Ranking 4 shapes of H₈⁷⁺

Shape I: Sites 1–8 are fixed in the xy plane at (0,2), (2,0), (2,2), (2,4), (3,1), (3,3), (4,2) and (6,2), with x in units of 0.8 and y in units of 0.8√3.
Shape II: Sites 1–8 are fixed in the xy plane at (0,2), (1,1), (1,3), (2,0), (2,2), (2,4), (3,1) and (3,3), with x in units of 0.8 and y in units of 0.8√3.
Shape III: Sites 1–8 are fixed in the xy plane at (0,1), (1,0), (1,2), (2,1), (2,3), (3,0), (3,2) and (4,1), with x in units of 0.8 and y in units of 0.8√3.
Shape IV: Sites 1–8 are fixed in the xy plane at (0,1), (1,2), (2,3), (3,2), (4,1), (5,0), (6,1) and (7,2), with x in units of 0.8 and y in units of 0.8√3.
Each site holds a proton. An electron in ℝ³ has H = −½Δ − Σ Zᵢ/rᵢ in atomic units, Zᵢ being the 8 charges and rᵢ its distances to them. How do I, II, III and IV rank by the ground energy E, and by E + U with the nuclear repulsion U?

Bounds are rounded outwards (lower ones down, upper ones up). Differences and the percentage come from the printed bounds.

First, each one's point group, its repulsion, and the upper bound from an atomic orbital exp(−Zᵢrᵢ) on the best site:
I (C₂v): U = 9/1.6 + 7/√7.68 + 6/3.2 + 4/√17.92 + 1/4.8 + 1/√30.72 is in [11.3595, 11.3596]. Site 3 feels the potential 4/1.6 + 2/2.77 + 1/3.2 ≈ 3.53, and gives E ≤ −3.75.
II (C₂v): U = 13/1.6 + 6/√7.68 + 4/3.2 + 4/√17.92 + 1/√30.72 is in [12.6653, 12.6654]. Site 5 feels the potential 5/1.6 + 2/2.77 ≈ 3.85, and gives E ≤ −4.00.
III (C₂v): U = 14/1.6 + 7/√7.68 + 5/3.2 + 2/√17.92 is in [13.3108, 13.3109]. Site 4 feels the potential 6/1.6 + 1/2.77 ≈ 4.11, and gives E ≤ −4.20.
IV (C₂h): U = 9/1.6 + 4/√7.68 + 6/3.2 + 5/√17.92 + 3/4.8 + 1/√33.28 is in [10.9228, 10.9229]. Site 4 feels the potential 3/1.6 + 2/2.77 + 2/3.2 ≈ 3.22, and gives E ≤ −3.50.

By Lieb's monotonicity theorem, E can't fall if none of the 28 distances shrinks.
E(III) ≤ E(IV): sending III's sites 1–8 to IV's 1, 2, 5, 4, 6, 3, 7, 8 stretches R₁₃ from 1.6 to 3.2, R₁₄ from 1.6 to 2.77, R₁₅ from 3.2 to 4.23, R₁₆ from 2.77 to 3.2, R₁₇ from 2.77 to 4.8, R₁₈ from 3.2 to 5.77 and 8 more.

Write E = −k²/2. Relative to −½Δ + k²/2, each k/rᵢ has the eigenvalue 1/n on the nth shell of Sturmians (hydrogen orbitals with exponent k) about its site. Raising these to 1/(N+1) past shell N can only strengthen the attraction, and dropping them only weaken it, so finite matrices enclose E (Birman–Schwinger). The table has these enclosures, and how many of the 6 pairs they order.
N | I | II | III | IV | by E | by E+U | time
2 | [−5.83, −2.33] | [−5.89, −2.56] | [−5.92, −2.68] | [−5.78, −2.12] | 0 | 0 | 0.1 s
4 | [−4.31, −3.52] | [−4.52, −3.84] | [−4.66, −4.14] | [−4.07, −3.17] | 1 | 4 | 0.1 s
6 | [−4.17, −4.03] | [−4.40, −4.26] | [−4.585, −4.516] | [−3.86, −3.68] | 6 | 5 | 0.3 s
8 | [−4.149, −4.118] | [−4.378, −4.348] | [−4.575, −4.554] | [−3.832, −3.789] | 6 | 6 | 0.8 s
11 | [−4.143, −4.131] | [−4.3722, −4.3626] | [−4.5703, −4.5626] | [−3.824, −3.810] | 6 | 6 | 3.9 s

With the best bounds above, the differences in E are II − III in [0.190, 0.208], I − II in [0.219, 0.242] and IV − I in [0.307, 0.333]. So III < II < I < IV. The widest enclosure is 1.9% of the least difference between III and IV, 0.7386. The differences in E + U are I − IV in [0.103, 0.130], II − I in [1.064, 1.087] and III − II in [0.437, 0.456]. So IV < I < II < III.